Combining N-representability conditions on a budget: 13 electrons in 9 orbitals of Cu(OH)₂ with its Cu–O4 bond stretched to 3.85 Å

Cu(OH)₂, linear at the metal, with its Cu–O4 bond stretched from 1.74 to 3.85 Å. It lies in the xy plane. Bond lengths in Å: O4–H5 0.96. We keep 13 electrons in 9 delocalized ROHF/def2-SVP orbitals of the doublet, named by their main parts, and freeze the other 34. Filled in the mean field: 1 = σ(O4–H5) + sp(O4), 2 = σ(O4–H5) − sp(O4), 3 = pz(O4), 4 = dxz(Cu), 5 = d(Cu), 6 = p(O2). Half filled: 7 = p(O4). Empty: 8 = s(Cu), 9 = σ*(O4–H5).

H = Σ h_pq E_pq + ½ Σ (pq|rs)(E_pq E_rs − δ_qr E_ps), where E_pq = a_p†a_q + b_p†b_q, and a and b annihilate up and down electrons. Our bounds are for this finite model, defined by these rounded integrals, with h_pq = h_qp, (pq|rs) = (qp|rs) = (rs|pq) and all others zero. Repulsion integrals under 3 were replaced by their mean field. All energies are in millihartree.
h11 = −6036, h22 = −5305, h33 = −5372, h44 = −4995, h55 = −4995, h66 = −2959, h77 = −5436, h88 = −2965, h99 = −4018, h12 = 112, h17 = −43, h18 = 65, h19 = −639, h27 = 16, h28 = −35, h29 = −644, h56 = 10, h67 = 2, h68 = −87, h69 = −6, h78 = 64, h89 = 35
(11|11) = 772, (11|22) = 693, (11|33) = 731, (11|44) = 133, (11|55) = 133, (11|66) = 94, (11|77) = 740, (11|88) = 138, (11|99) = 628, (22|22) = 714, (22|33) = 664, (22|44) = 136, (22|55) = 136, (22|66) = 96, (22|77) = 672, (22|88) = 141, (22|99) = 585, (33|33) = 781, (33|44) = 135, (33|55) = 135, (33|66) = 96, (33|77) = 713, (33|88) = 141, (33|99) = 555, (44|44) = 1023, (44|55) = 981, (44|66) = 302, (44|77) = 137, (44|88) = 392, (44|99) = 123, (55|55) = 1023, (55|66) = 302, (55|77) = 137, (55|88) = 392, (55|99) = 123, (66|66) = 690, (66|77) = 96, (66|88) = 296, (66|99) = 90, (77|77) = 803, (77|88) = 143, (77|99) = 561, (88|88) = 298, (88|99) = 127, (99|99) = 659
(12|12) = 147, (13|13) = 137, (17|17) = 139, (19|19) = 96, (23|23) = 43, (27|27) = 44, (29|29) = 117, (37|37) = 39, (39|39) = 26, (45|45) = 21, (48|48) = 8, (58|58) = 8, (68|68) = 33, (79|79) = 27
(11|12) = 32, (11|18) = −12, (11|19) = 129, (11|28) = 8, (11|29) = 91, (11|68) = 8, (11|78) = −14, (11|89) = −22, (22|12) = −36, (22|18) = −10, (22|19) = 60, (22|28) = 9, (22|29) = 94, (22|68) = 8, (22|78) = −12, (22|89) = −19, (33|12) = −38, (33|18) = −13, (33|19) = 126, (33|28) = 7, (33|29) = 114, (33|68) = 8, (33|78) = −14, (33|89) = −19, (44|12) = −8, (44|17) = 9, (44|27) = −4, (44|28) = −3, (44|29) = 9, (44|56) = −3, (44|68) = 32, (44|69) = 3, (44|78) = 3, (44|89) = 18, (55|12) = −8, (55|17) = 9, (55|27) = −4, (55|28) = −3, (55|29) = 9, (55|56) = −4, (55|68) = 32, (55|69) = 3, (55|78) = 3, (55|89) = 18, (66|12) = −4, (66|17) = 5, (66|29) = 4, (66|67) = −3, (66|68) = −96, (66|69) = −6, (66|89) = 14, (77|12) = −40, (77|17) = −4, (77|18) = −13, (77|19) = 130, (77|28) = 7, (77|29) = 117, (77|68) = 8, (77|78) = −16, (77|89) = −19, (88|12) = −9, (88|17) = 10, (88|19) = 3, (88|27) = −4, (88|29) = 10, (88|78) = 3, (88|89) = 10, (99|12) = 99, (99|18) = −6, (99|19) = 49, (99|28) = 9, (99|29) = −19, (99|68) = 7, (99|78) = −10, (99|89) = −25
(12|19) = 16, (12|29) = −67, (12|89) = −6, (13|23) = −33, (13|38) = −4, (13|39) = 39, (17|18) = −4, (17|27) = −34, (17|78) = −3, (17|79) = 41, (18|19) = −5, (18|29) = −5, (19|29) = 69, (19|78) = −4, (23|39) = 4, (27|79) = 4, (29|78) = −3

What is the best lower bound on the energy E of the lowest doublet that we can find, if the conditions that we add to P, Q and G may cost 8000 in all? The variational 2-RDM (two-electron reduced density matrix) lower bound, or bootstrap, is a semidefinite program. Its unknowns are the one- and two-body moments (expectation values), and it minimizes ⟨H⟩ under conditions that the true state meets. The moments that it finds, the minimizer, need not be those of any state. They can be taken real, and averaged over spin rotations and the changes of orbitals' signs that leave H unchanged. For an open shell, averaging over rotations makes the program smaller but the bound weaker. We start with the sum rules ⟨N⟩ = 13, ⟨E_pq N⟩ = 13⟨E_pq⟩ and ⟨S²⟩ = ¾, and with ⟨O†O⟩ ≥ 0 for every O that removes two electrons (the P condition), adds two (Q) or moves one (G).

For orbital 1, say, α1 = a1†a1, β1 = b1†b1, α1′ = 1 − α1, n1 = E11, m1 = 2 − n1, q1 = n1 − 1, S1 is its spin, and z1 and s1 project on zero and single occupation. A configuration lists the number of electrons in each orbital. The upper bound comes from a truncated configuration-interaction (CI) trial state, here CI in the configurations 221222200, 201222202, 111222202, 121222201, 221220220, 021222202, 211222201, 221222002, 221221210, 221202220, 221022220 and 221222110, at −36641.103. Its main configurations, with their weights rounded down, are 221222200 98.6%, 201222202 0.57%, 111222202 0.27%, 121222201 0.15%, 221220220 0.13%, 021222202 0.11%. We build several such states with the help of full CI, which is affordable here, and pick one with a small error. Full CI also guides the search, by showing how much is left to gain. Numbers are computed in floating point unless they are called proved. Proved bounds are rounded outwards. Unproved energies and gains can be off by 1 in their last digit, as we round them so that they add up. Working uses the printed numbers, an expectation value given without working uses the unrounded moments, and a 0 may be a small number rounded.

P, Q and G give −36643.857, which leaves a gap of 2.754. We show a few of the moments, rounded, in units of 10⁻⁴. We mostly pick ones that differ a lot from the trial state's, or that a test below depends on.
moment | meaning | trial state | minimizer
q3 | excess electrons in pz(O4) | 0 | 158
s3 | pz(O4) singly occupied | 10000 | 9841
z2 | orbital 2 empty | 57 | 69
m2m6 | holes in orbital 2 times holes in p(O2) | 0 | 40
m6n8 | holes in p(O2) times electrons in s(Cu) | 55 | 70
m6n9 | holes in p(O2) times electrons in σ*(O4–H5) | 0 | 68
E91 | an electron from orbital 1 to σ*(O4–H5) | −92 | −111
Against the trial state, the minimizer changes the terms of H that move no electrons by +3.10. Among the others, it saves most on moving an electron from orbital 1 to σ*(O4–H5) (−1.90), then a pair from orbital 2 to σ*(O4–H5) (−0.91), then a pair from p(O4) to σ*(O4–H5) (−0.88).

Erdahl's T1 condition is ⟨O†O + OO†⟩ ≥ 0 for any sum O of products of three annihilators. The three-body terms cancel. T2 is like T1, but for products of a creator followed by two annihilators. The negative eigenvalues of the whole T1 matrix, over spin orbitals, add up to −321 in those units, with most weight on products of the orbitals 689 (22%), 239 (16%), 699 (10%) and 129 (8%). Those of T2 add up to −1823, led by 9†39 (7%), 9†19 (4%), 2†69 (4%) and 1†69 (4%).

To find the numbered tests, we scan thousands of simple inequalities at the minimizer, and pick a few that it breaks, favouring short ones with a large estimated gain.

(1) X = α2′ + α8 − α4′ − β5′ − α6′ takes integer values, so X(X − 1) ≥ 0.
⟨½X(X − 1)⟩ = ⟨α4′ + β5′ + α6′ − α2′α4′ − α2′β5′ − α2′α6′ + α2′α8 + α4′β5′ + α4′α6′ − α4′α8 + β5′α6′ − β5′α8 − α6′α8⟩ = 1 + 1 + 18 − 0 − 0 − 10 + 3 + 0 + 0 − 1 + 0 − 1 − 18 = −7, which is impossible. The trial state gives 0.

(2) W = S1·S2 − S2·S3 vanishes unless orbital 2 has an unpaired electron. If only orbital 1 has one too, W ≥ −¾, and if only 3 has, W ≥ −¼. If both have, W is 0 in the quartet and ±½√3 in the doublets. So, rounding down, W ≥ −⅞ s2.
⟨⅞ s2 + S1·S2 − S2·S3⟩ = ⅞(36) + (−24) − 16 = −8.5, which is impossible. The trial state gives 8.1.

(3) X = α2′ + α8 − α4′ − α6′ takes integer values, so X(X − 1) ≥ 0.
⟨½X(X − 1)⟩ = ⟨α4′ + α6′ − α2′α4′ − α2′α6′ + α2′α8 + α4′α6′ − α4′α8 − α6′α8⟩ = 1 + 18 − 0 − 10 + 3 + 0 − 1 − 18 = −7, which is impossible. The trial state gives 0.

(4) This tests the spins and occupations of p(O2), s(Cu) and σ*(O4–H5) with the T1 operators u = a6b8a9 and v = b6a8a9, writing (u,v) for ⟨u†v + vu†⟩.
(u,u) = ⟨α6β8α9 + α6′β8′α9′⟩ = ⟨α6′ − α6′β8 − α6′α9 + β8α9⟩ = 18 − 17 − 17 + 12 = −4, which is already impossible
(v,v) = ⟨β6α8α9 + β6′α8′α9′⟩ = ⟨β6′ − β6′α8 − β6′α9 + α8α9⟩ = 18 − 17 − 17 + 12 = −4, which is already impossible
(u,v) = ⟨−a6†b8†b6a8⟩ = −1
For O = u + v, (O,O) = −4 + (−4) + 2(−1) = −10, which is impossible. The trial state gives 0.

T2′ extends T2 by letting each of its two squares add its own single annihilators, on any of the same orbitals, to O. Braces limit O to some orbitals. Three sets in braces give the orbitals for each of O's three factors. We can ask that a few orbitals have a positive reduced density matrix, with only the electron numbers and spins that the other orbitals can complete. Its higher moments are new unknowns, shared with any other condition on those orbitals.
A condition's cost is its number of Lagrange multipliers: one for an equation or inequality, and r(r + 1)/2 for each spin block with r rows, which makes 10044 for P, Q and G. Its least eigenvalue is that of its matrix at the current minimizer, in the moments' units, with a row for each distinct product of operators. Its gain is the rise in the bound when we add it and solve again. A density matrix has a row for each allowed state. Higher moments are chosen to make the least eigenvalue as large as possible, even where kept conditions share them.
These are the candidates, each tried on its own. Some come from the tests. The others are of types drawn at random, with any orbitals picked from many choices for a large estimated gain, at this minimizer or at the one with another candidate added.
condition | cost | least eigenvalue | gain
(a) (3) alone | 1 | – | 0.094
(b) (4) with any coefficients | 3 | −5.3 | 0.040
(c) T2′ on {1,3,9} | 606 | −30 | 0.624
(d) T2 on {2,3,9}†{3,9}{1,8,9} | 681 | −18 | 0.449
(e) density matrix of {1,2,3,9} | 847 | −1.1 | 1.812
(f) T1 on {1,2,6,7,9} | 875 | −15 | 0.481
(g) T2 on {2,8,9}†{6,8,9}{2,6,7,8} | 2208 | −7.9 | 0.189
(h) T1 on {1,2,3,7,8,9} | 2695 | −35 | 1.113

Do the gains add? We try some pairs.
conditions | cost | sum of their gains | gain together
(a) and (e) | 848 | 1.906 | 1.843
(a) and (g) | 2209 | 0.283 | 0.191
(a) and (h) | 2696 | 1.207 | 1.161
(b) and (e) | 850 | 1.852 | 1.828
(b) and (f) | 878 | 0.521 | 0.513
(b) and (h) | 2698 | 1.153 | 1.185
(c) and (d) | 1287 | 1.073 | 0.624
(c) and (f) | 1481 | 1.105 | 1.140
(c) and (g) | 2814 | 0.813 | 0.792
(c) and (h) | 3301 | 1.737 | 1.654
(d) and (e) | 1528 | 2.261 | 1.812
(d) and (f) | 1556 | 0.930 | 1.018
Of these pairs, (c) and (d) overlap most, by 0.449. (d) and (f) help each other most, by 0.088.

These are all the combinations that fit the budget and leave no room for another candidate.
conditions | cost | sum of their gains | gain together
(a), (b), (c), (d), (e), (f), (g) and (h) | 7916 | 4.802 | 2.165
We keep (a), (b), (c), (d), (e), (f), (g) and (h). Adding up the separate gains would have made the same choice.

The gap is now 0.589. What is still wrong with the minimizer? The unit is now 10⁻⁵.
moment | meaning | trial state | minimizer
q3 | excess electrons in pz(O4) | 0 | 5913
s3 | pz(O4) singly occupied | 100000 | 94080
z6 | p(O2) empty | 134 | 159
S6·S7 | spin correlation of p(O2) and p(O4) | 0 | 46
E91 | an electron from orbital 1 to σ*(O4–H5) | −920 | −915
Against the trial state, the minimizer changes the terms of H that move no electrons by +1.24. Among the others, it saves most on moving an electron from orbital 1 to σ*(O4–H5) (−0.30), then a pair from p(O2) to s(Cu) (−0.23), then an electron from orbital 1 to s(Cu) (−0.19).

The negative eigenvalues of T1 add up to −341, led by 689 (24%), 368 (22%), 678 (16%) and 699 (9%). Those of T2 add up to −3836, led by 8†38 (4%), 7†69 (4%), 8†18 (3%) and 6†67 (3%).

(5) The spin of p(O4) can couple to p(O2) only while that holds one electron, and S6·S7 is −¾ in a singlet and ¼ in a triplet. So S6·S7 ≤ ¼ s6.
⟨¼ s6 − S6·S7⟩ = ¼(34) − 46 = −37.5, which is impossible. The trial state gives 3.3.

(6) While p(O2) holds one electron, the other orbitals have spin 0 or 1, to make ½ in all. Then S6·S = ½(S² + S6² − (S − S6)²) is ¾ or −¼. So S6·S ≤ ¾ s6.
⟨S6·S⟩ = ⟨¾ s6 + S1·S6 + S2·S6 + S3·S6 + S4·S6 + S5·S6 + S6·S7 + S6·S8 + S6·S9⟩ = ¾(34) + (−2) + 0 + 37 + 1 + 2 + 46 + (−17) + (−4) = 88.5
⟨¾ s6 − S6·S⟩ = ¾(34) − 88.5 = −63, which is impossible. The trial state gives 9.8.

Leaving out each addition in turn would lose 0.000, 0.000, 0.000, 0.000, 0.435, 0.013, 0.005 and 0.167. So T2 on {2,3,9}†{3,9}{1,8,9}, for one, could now be dropped. For comparison, P, Q and G would leave 1.473 with all of T1 at a cost of 32490, or 0.234 with all of T2′ at a cost of 332028.

For the member of the multiplet with Sz = S, which S₊ annihilates, instead of the average over rotations, P, Q and G alone would cost 29151 and leave an energy gap of 0.704.

For the conditions that we kept, the Lagrange multipliers write H as a constant plus terms with nonnegative expectation values (a sum-of-squares certificate, too long to print). Rounding them and the trial state, checking in exact arithmetic and rounding the result outwards proves −36641.692 ≤ E ≤ −36641.102.
Evaluating the certificate in the trial state shows where the remaining gap is, rounded so as to add up: 0.008 in P, 0.124 in Q, 0.316 in G, 0.014 in the density matrix of {1,2,3,9}, 0.032 in T1 on {1,2,6,7,9}, 0.015 in T2 on {2,8,9}†{6,8,9}{2,6,7,8} and 0.080 in T1 on {1,2,3,7,8,9}. The other conditions have under 0.001 each. Full CI gives −36641.325, so 0.222 of the gap is the trial state's own error.